Four electrons in a quartic double well, in one dimension

Four electrons (ħ = m = 1) move in the continuum on the whole line, in the potential v(x) = 0.25x⁴ − x². They have the softened Coulomb repulsion w(r) = 1/√(r² + 0.0625). E is the lowest singlet, and E′ the lowest triplet.

Bounds, including those on orbital energies and Onsager's cost, are rounded outwards (lower ones down, upper ones up). Gaps come from the printed numbers.

Cutting the line at ±4 with Neumann conditions can only lower E, and v ≥ 48.000 outside. With one, two, three or four electrons out there, their repulsion dropped and the rest bounded as below, the energy is at least 2.152 + 48.000 = 50.152, 0.194 + 2 × 48.000 = 96.194, −0.300 + 3 × 48.000 = 143.700 or 4 × 48.000 = 192.000. So a lower bound for |x| < 4 holds on the whole line, up to 50.152.

Inside the cuts, orbitals 1 to 5 have energies of at least −0.300, 0.046, 1.227, 2.459, 3.938. Dropping w gives E ≥ −2 × 0.300 + 2 × 0.046 = −0.508.

Onsager: w is positive definite, so the four electrons with countercharges 0.8, 0.8, 0.8 and 0.8 at −1.75, −0.75, 0.75 and 1.75 have energy ≥ 0, self-terms included. In place of their repulsion, v gains 0.8w(|x + 1.75|) + 0.8w(|x + 0.75|) + 0.8w(|x − 0.75|) + 0.8w(|x − 1.75|), at a cost of ½(4 + 0.8² + 0.8² + 0.8² + 0.8²)w(0) + 1.28w(1) + 0.64w(1.5) + 1.28w(2.5) + 0.64w(3.5) ≤ 15.475. The new levels inside the cuts give E ≥ 2 × 3.493 + 2 × 3.924 − 15.475 = −0.641, worse than dropping w.

A preliminary trial state gives E ≤ 5.13. Bazley's inequality w ≥ P[P(w + c)⁻¹P]⁻¹P − c holds for any projection P and shift c > 0. If P keeps the orbital products with energy under the cutoff 5.13 + 6c, all others stay at or above 5.13, and a finite matrix gives the bound. Projected singly, the pairs in the orbitals (1,1,2,2), even or odd under exchange, would trade means for harmonic means:
pair | number | ⟨w⟩ | 1/⟨1/(w + 0.5)⟩ − 0.5
(1,1) even | 1 | 1.305 | 0.899
(1,2) odd | 3 | 1.207 − 0.682 ≈ 0.525 | 0.479
(1,2) even | 1 | 1.207 + 0.682 ≈ 1.889 | 1.447
(2,2) even | 1 | 1.292 | 0.784
First order is about −0.508 + 1.305 + 3 × 0.525 + 1.889 + 1.292 ≈ 5.553. The cutoff 8.13 keeps 53 singlets and gives 4.953. The best trial state's main configurations in the first eight orbitals have these uncertified weights.
orbitals | energy | in that matrix's lowest state | in the best trial state
(1,1,2,2) | −2 × 0.300 + 2 × 0.046 = −0.508 | 0.9025 | 0.8857
(1,1,2,4) | −2 × 0.300 + 0.046 + 2.459 = 1.905 | 0.0236 | 0.0249
(1,2,2,3) | −0.300 + 2 × 0.046 + 1.227 = 1.019 | 0.0249 | 0.0212
(1,1,3,3) | −2 × 0.300 + 2 × 1.227 = 1.854 | 0.0093 | 0.0116
(1,2,3,4) | −0.300 + 0.046 + 1.227 + 2.459 = 3.432 | 0.0084 | 0.0114
(1,2,2,5) | −0.300 + 2 × 0.046 + 3.938 = 3.730 | 0.0083 | 0.0108
(2,2,3,3) | 2 × 0.046 + 2 × 1.227 = 2.546 | 0.0083 | 0.0100
all others | – | 0.0147 | 0.0244

Rayleigh–Ritz with walls at ±4 gives upper bounds, and gaps are relative to w's effect, 5.62.
c | cutoff | Neumann states | lower | upper | gap | time
0.5 | 8.13 | 53 | 4.95 | 5.14 | 3.4% | 60 ms
1.5 | 14.13 | 170 | 5.050 | 5.118 | 1.2% | 0.12 s
3 | 23.13 | 557 | 5.088 | 5.110 | 0.39% | 0.34 s
5 | 35.13 | 1574 | 5.1001 | 5.1079 | 0.14% | 2.4 s
So 5.1001 ≤ E ≤ 5.1079. The trial state has ⟨Σw⟩ ≈ 5.21 and largest natural occupations 1.944, 1.942, 0.071, 0.034.

The same method encloses the other states.
state | bound without w (inside the cuts) | main orbitals and weight | lower | upper | minus E
lowest triplet | 0.673 | (1,1,2,3), 86% | 5.918 | 5.936 | [0.8101, 0.8359]
lowest quintet | 3.432 | (1,2,3,4), 96% | 7.5702 | 7.5716 | [2.4623, 2.4715]
The ratio of the quintet's excitation energy to the triplet's lies in [2.94, 3.06].

Other repulsions give:
w | E | E′ − E
0.1/√(r² + 0.0625) | [0.09395, 0.09483] | [1.14384, 1.14540]
0.25/√(r² + 0.0625) | [0.9746, 0.9788] | [1.0861, 1.0935]
0.5/√(r² + 0.0625) | [2.395, 2.408] | [0.9887, 1.0110]
1.5/√(r² + 0.0625) | [7.584, 7.631] | [0.635, 0.719]